A quantum dot of five unit cubes in two layers

Layer 1:
· A ·
B C D

Layer 2:
· · ·
· E ·

Layers are stacked along z, with x to the right and y up the page. Bound the lowest eigenvalue λ of the continuum −∇² in the union of A to E, with ψ = 0 on its surface. Which shared faces matter most to the lower bound?

Bounds are rounded outwards (lower ones down, upper ones up). Gaps and losses come from the printed bounds.

Enlarging the dot lowers λ, so the enclosing 3×2×2 box gives λ ≥ π²(1/9 + 1/4 + 1/4) ≥ 6.031. The ball of the same volume 5, with a radius just under 1.0608, lies lower too (Faber–Krahn), so λ ≥ π²/1.0608² ≥ 8.770. Along a wall-to-wall chord of length ℓ, the kinetic energy is at least π²/ℓ² per unit probability. Summed over the axis-parallel chords through a point, 1/ℓ² is 1/9 + 1/4 + 1/4 = 11/18 in C; 1/9 + 1 + 1 = 19/9 in B and D; 1/4 + 1 + 1 = 9/4 in A and E. So λ ≥ 11π²/18 ≥ 6.031.

A plane section, which costs at least its own lowest level (certified separately), can replace two of the chords. Each cube then pays for its section and for the chord normal to it.

normal | sections and their lower bounds | a cheapest cube | λ ≥
x | ACE 9.58; B, D 19.73 | C: 9.58 + π²/9 | 10.67
y | BCDE 8.10; A 19.73 | C: 8.10 + π²/4 | 10.56
z | ABCD 8.10; E 19.73 | C: 8.10 + π²/4 | 10.56

The inscribed 3×1×1 box BCD gives λ ≤ 19π²/9 ≤ 20.84. A better trial state mixes the normalized ground states of three boxes, each extended by zero: u₁ on BCD (3×1×1, level 20.84), u₂ on AC (1×2×1, level 22.21) and u₃ on CE (1×1×2, level 22.21). Where they overlap, (∫uᵢuⱼ, ∫∇uᵢ·∇uⱼ) is (0.429, 5.78) for u₁u₂ and u₁u₃; (0.360, 5.34) for u₂u₃. These are rounded to the safe side, and ψ = 10u₁ + 7u₂ + 7u₃ has ∫ψ² ≥ 353.4 and ∫|∇ψ|² ≤ 6402.3, so λ ≤ 18.12.

Hersch's method gives each shared face its own number p, and adds p∫ψ² over that face to the energy on one side and −p∫ψ² on the other, which changes nothing in total. Each cube then separates into intervals with these Robin coefficients at their ends (∞ at walls), and λ is at least the lowest cube's level. The table gives each interval's two coefficients and its ground state, with rounded constants and coordinates measured within the cube, and adds up the exact levels, each rounded down.

cube | x ends: ground state | y | z | level ≥
A | (∞, ∞): sin(πx) | (−2.3, ∞): sinh(2.25(1−y)) | (∞, ∞): sin(πz) | 9.86 − 5.06 + 9.86 = 14.66
B | (∞, −2.3): sinh(2.25x) | (∞, ∞): sin(πy) | (∞, ∞): sin(πz) | −5.06 + 9.86 + 9.86 = 14.66
C | (2.3, 2.3): cos(1.81x − 0.90) | (∞, 2.3): sin(2.35y) | (∞, 2.3): sin(2.35z) | 3.27 + 5.50 + 5.50 = 14.27
D | (−2.3, ∞): sinh(2.25(1−x)) | (∞, ∞): sin(πy) | (∞, ∞): sin(πz) | −5.06 + 9.86 + 9.86 = 14.66
E | (∞, ∞): sin(πx) | (∞, ∞): sin(πy) | (−2.3, ∞): sinh(2.25(1−z)) | 9.86 + 9.86 − 5.06 = 14.66

Hence λ ≥ 14.27, set by C, which beats the planes' 10.67. Subdividing tightens this. Each row below uses the optimal p on its grid for the lower bound, and Rayleigh–Ritz with piecewise triquadratic functions for the upper one. Graded parts grow as 1:3:5 from both ends.

parts per side | numbers p | functions | lower | upper | gap/upper | time
1 | 4 | 9 | 14.42 | 16.20 | 11% | 8 ms
2 equal | 76 | 171 | 14.64 | 15.88 | 7.8% | 20 ms
4 equal | 784 | 1911 | 15.09 | 15.72 | 4.0% | 0.1 s
4 graded | 784 | 1911 | 15.27 | 15.68 | 2.6% | 0.1 s
6 graded | 2844 | 7139 | 15.43 | 15.65 | 1.4% | 0.8 s

The undivided cubes give 14.42 with optimal p. Here one face at a time is held at p = 0, a plain Neumann cut, and the others are re-optimized.

face | size of its best p | λ ≥ | loss
A–C or C–E | 2.35 | 12.07 | 2.35
B–C or C–D | 2.35 | 12.89 | 1.53